Deep tunnelling of CD₃ in 1,1,1-trichloroethane

The CD₃ group of 1,1,1-trichloroethane (SMILES CC(Cl)(Cl)Cl) turns about its C–C bond. In cm⁻¹, on 2π-periodic functions,

H = −2.65 d²/dφ² + V, V = 1974(1 − cos 3φ)/2 + 16(1 − cos 6φ)/2.

V was fitted to MP2/def2-TZVP energies along a relaxed scan, and F = 2.65 comes from the reduced moment of inertia; the rounded numbers define H.

The ground state, of energy E₀, has period 2π/3. The lowest level whose state gains a phase exp(2πi/3) over that angle lies higher by δ. Bound δ without subtracting two energies. All claims are about this model, not about experiment.

Bounds on E₀, δ and the integrals M and R are rounded outwards (lower ones down, upper ones up), but the tabulated q± and ψ± to the nearest. Ratios, percentages and bounds on δ come from the printed numbers.

Put θ = 3φ, let ψ be the ground state, and write M = ∫ψ² dθ and R = ∫ψ⁻² dθ over one period. Write the other state as fψ, with f(θ + 2π) = exp(2πi/3)f(θ). Then δ = min 23.85∫ψ²|f′|²/∫ψ²|f|². Over any period f changes by √3|f|, so by Cauchy–Schwarz 3|f|² ≤ R∫ψ²|f′|², and δ ≥ 71.55/(MR). Since 4·16 < 1974, V rises all the way from θ = 0 to π, and ψ falls. Now try f = 1 + (exp(2πi/3) − 1)t, with t(θ) = R⁻¹∫₀^θ ψ⁻². It has |f|² = 1 − 3t(1 − t), and ψ²t ≤ θ/R up to π, so ∫ψ²|f|² ≥ M − 3π²/R and δ ≤ 71.55/(MR − 3π²).

A rough E₀ is enough. With c = cos θ, exp(4.5c) has local energy 520.0375 − 879.675c + 466.9625c² ≥ 105.7, which is Barta's lower bound. The state cos^18(θ/2) has ⟨c⟩ = 18/19 and energy 23.85·18²/140 + 1974/38 + 16·37/(19·20) ≈ 55.20 + 51.95 + 1.56. So 105.7 ≤ E₀ ≤ 108.8.

Start at the barrier top with ψ = 1, ψ′ = 0, and follow ψ″ = qψ, q = (V − E₀)/23.85, into the well. By Sturm's comparison a larger q makes ψ larger. On 4 steps of 45°, use q₊ = (max V − 105.7)/23.85 or q₋ = (min V − 108.8)/23.85, with values of ψ± at each step's end:

θ | V | q₋ | q₊ | ψ₋ | ψ₊
180° to 135° | 1974.0 to 1692.9 | 66.42 | 78.34 | 301 | 522
135° to 90° | 1692.9 to 1003.0 | 37.49 | 66.55 | 43000 | 330000
90° to 45° | 1003.0 to 297.1 | 7.895 | 37.62 | 619000 | 4.75×10⁷
45° to 0° | 297.1 to 0.0 | −4.562 | 8.025 | held | 6.93×10⁸

The first entries are cosh(8.150π/4) and cosh(8.851π/4). ψ₋ is held constant from the step on which it would turn down, since the true ψ keeps rising. Integrating exactly, M ≤ 2∫ψ₊² ≤ 1.64×10¹⁷ and R ≤ 2∫ψ₋⁻² ≤ 0.246, which already proves δ ≥ 1.77×10⁻¹⁵ cm⁻¹. The table refines the steps, and its starred rows use 108.584 ≤ E₀ ≤ 108.587, from 15 plane waves and a Schur complement.

steps | M | R | δ | upper/lower | time
4 | [7.32×10¹¹, 1.64×10¹⁷] | [0.225, 0.246] | [1.77×10⁻¹⁵, 4.35×10⁻¹⁰] | 250000 | 1 ms
20 | [2.26×10¹⁴, 2.70×10¹⁵] | [0.2260, 0.2271] | [1.16×10⁻¹³, 1.41×10⁻¹²] | 12 | 2 ms
100 | [6.03×10¹⁴, 1.05×10¹⁵] | [0.22611, 0.22641] | [3.00×10⁻¹³, 5.25×10⁻¹³] | 1.75 | 9 ms
500 | [7.32×10¹⁴, 8.65×10¹⁴] | [0.22614, 0.22636] | [3.65×10⁻¹³, 4.33×10⁻¹³] | 1.19 | 40 ms
2500 | [7.61×10¹⁴, 8.33×10¹⁴] | [0.22615, 0.22635] | [3.79×10⁻¹³, 4.16×10⁻¹³] | 1.098 | 200 ms
2500* | [7.64×10¹⁴, 7.80×10¹⁴] | [0.2263287, 0.2263331] | [4.052×10⁻¹³, 4.138×10⁻¹³] | 1.021 | 200 ms
20000* | [7.711×10¹⁴, 7.731×10¹⁴] | [0.22633050, 0.22633121] | [4.089×10⁻¹³, 4.100×10⁻¹³] | 1.0027 | 1.5 s

At 2500 steps the rough E₀ accounts for 78% of ln(upper/lower). In the end E₀ is known to 0.003 cm⁻¹ and δ to 1.1×10⁻¹⁵, or 0.27% of itself; subtraction would need both levels to 18 digits (uncertified, it gives 4.0943×10⁻¹³). Half a tunnelling period of the CD₃ group in 1,1,1-trichloroethane is about 41 s. Mathieu's deep-well formula 143.1·√(2/π)·s^(3/4)·exp(−4√s), with s = 1974/23.85 ≈ 82.7673 and the term 16(1 − cos 6φ)/2 ignored, gives 4.92×10⁻¹³, or 1.20 times the lower bound.

Gaps and ratios use the printed bounds unless stated. Intermediate decimals and uncertified values are each rounded from full precision. The final bounds are the row with 20000 steps, and the worked staircase is the first row.